Bose–Hubbard model on the square lattice at filling 1

Each site of the infinite square lattice holds any number of bosons, n = b†b. A site has 4 neighbours.
H = −Σ_⟨ij⟩ K_ij + Σ u_i, with K_ij = b_i†b_j + h.c. and u = 8n(n − 1).
Bound e, the lowest energy per site at mean density ⟨n⟩ = 1.

Bounds and percentage ranges are rounded outwards (lower ends down, upper ends up). Gaps and other percentages come from the printed numbers.

Anderson's bound writes H as a sum of overlapping cluster Hamiltonians h, each at least its lowest level. A chemical potential handles the density: replacing u by v = u − n shifts e by −1. Each h conserves N = Σ n, so small N can be diagonalized (levels at or near the minimum are rounded down, to certified floors). For the tail of large N, h is bounded by a sum of one-site floors, since ±K_ij ≤ n_i + n_j.
A bond has h = −K₁₂ + ¼(v₁ + v₂). On |1, 1⟩, |2, 0⟩ (symmetrized) it is [−1/2, −2; −2, 7/2]. For N = 0…2 the lowest levels are 0, −1.25, −1.3285. For whole n the floor is 2n² − 3.25n ≥ 3n − 4.5 on each end, so h ≥ 3N − 9, which is at least 0 from N = 3 on. So e ≥ 1 + 2 × (−1.3285) ≥ −1.657.

For the star of bonds around a site, let h be 0.68u − 4.07n at the centre, plus the mean of 0.32u − 0.56n − 2K over its 4 neighbours. For N = 0…9 the lowest levels are 0, −4.31, −4.883, −5.279, −5.499, −5.5051, −4.99, −4.189, −3.137, −1.81. For whole n the floor is 5.44n² − 11.51n ≥ 2n − 8.07 on the centre and 0.64n² − 1.28n ≥ 2n − 4.08 on each of 4 tips, so h ≥ 2N − 24.39, which is at least −4.39 from N = 10 on. The stars add up to H with u replaced by u − 4.63n, so e ≥ 4.63 − 5.5051 ≥ −0.876.

Trial states bound e from above. The best Gutzwiller product of one-site states that was found has probabilities P(0), P(1), … ≈ 0.090, 0.821, 0.088, 0.001, <0.001, … with |⟨b⟩| = 0.67. From its unrounded amplitudes, on-site energy 1.466 and hopping −1.797 give e ≤ −0.331. Products of clusters of 2 sites, holding 1/4 of the bonds, give −0.378. Those of 4 sites, holding 1/2 of the bonds, give −0.432. A pair gas starts from n = 1 everywhere, with energy 0. Exciting a bond to (|2, 0⟩ + |0, 2⟩)/√2 costs Δ = 16, with matrix element τ = 2. Let ψ be the square root of a distribution that excites disjoint bonds with weight y² each, y = 0.11. As ψ ≥ 0 and no off-diagonal element of H is positive, other hops can be dropped, and a bond that is excited with probability w adds at most w(Δ − 2τ/y). The monomer–dimer recursion gives w ≥ 0.01116. With 2 bonds per site that adds at most −0.454, so e ≤ −0.454.

In the table, a cluster's bonds first have equal weights within a class, each with its share of its ends. Then each u, n and bond gets its own weight. The chemical potential is optimized for every entry. Sectors up to the listed N are certified one by one, on symmetric states, which hold the lowest level by Perron–Frobenius. A double star is a bond and every bond that touches it. 'With all neighbours' adds every adjacent site, and all bonds among them. Gaps from the reweighted bounds to −0.454 are relative to T = 0.812, the size of the retained hopping energy in the pair gas.
clusters | sites | N ≤ | states in the largest sector | e ≥ (equal) | e ≥ (reweighted) | gap | seconds
bonds | 2 | 24 | 13 | −1.657 | −1.657 | 148% | 0.06
4-rings | 4 | 8 | 29 | −1.081 | −1.081 | 77% | 0.03
stars | 5 | 9 | 71 | −0.931 | −0.875 | 52% | 0.1
two 4-rings on one bond | 6 | 11 | 1120 | −0.932 | −0.874 | 52% | 0.4
double stars | 8 | 17 | 11514 | −0.855 | −0.767 | 39% | 3
bonds with all neighbours | 8 | 17 | 88605 | −0.843 | −0.761 | 38% | 56

Once averaged over the lattice's symmetries, a state has the same ⟨n⟩, ⟨u⟩ and ⟨K⟩ throughout each class, and reweighting exploits that. The optimum of the equally weighted bonds with all neighbours has these uncertified averages:
part | averages | its best share of the class's u or K
α: 2 sites of degree 4 | ⟨n⟩ = 1.00, ⟨u⟩ = 1.15 | 0.72
β: 2 sites of degree 1 | ⟨n⟩ = 1.00, ⟨u⟩ = 0.63 | 0.06
γ: 4 sites of degree 2 | ⟨n⟩ = 1.00, ⟨u⟩ = 0.99 | 0.22
1 bond α–α | ⟨K⟩ = 0.82 | 0.26
2 bonds α–β | ⟨K⟩ = 0.94 | 0.21
4 bonds α–γ | ⟨K⟩ = 0.90 | 0.48
2 bonds γ–γ | ⟨K⟩ = 1.06 | 0.05
After reweighting, ⟨u⟩ = 1.12 on sites and ⟨K⟩ = 0.94 on bonds. Leaving the weights of n, of u or of the bonds unoptimized gives −0.800, −0.832 or −0.821. With all weights free, also making equivalent sites agree on every P(n) up to n = 4 adds nothing visible. At the reweighted optimum (−0.761) the 8-site cluster has N = 8. Thus −0.761 ≤ e ≤ −0.454, and the Gutzwiller bound is too high by 15% to 53% of T.

With the hopping scaled by s, using reweighted two 4-rings on one bond:
s | e ≥ | Gutzwiller e ≤ | its largest |⟨b⟩|
1/4 | −0.044 | 0.000 | 0
1/2 | −0.187 | 0.000 | 0
3/4 | −0.456 | −0.017 | 0.37
5/4 | −1.439 | −0.865 | 0.78
3/2 | −2.115 | −1.519 | 0.83
2 | −3.670 | −3.023 | 0.89
As e is concave in s, the true hopping energy at s = 1 is at least (−3.67 + 0.454)/1 = −3.216 and at most (−0.454 + 0.044)/0.75 < −0.546.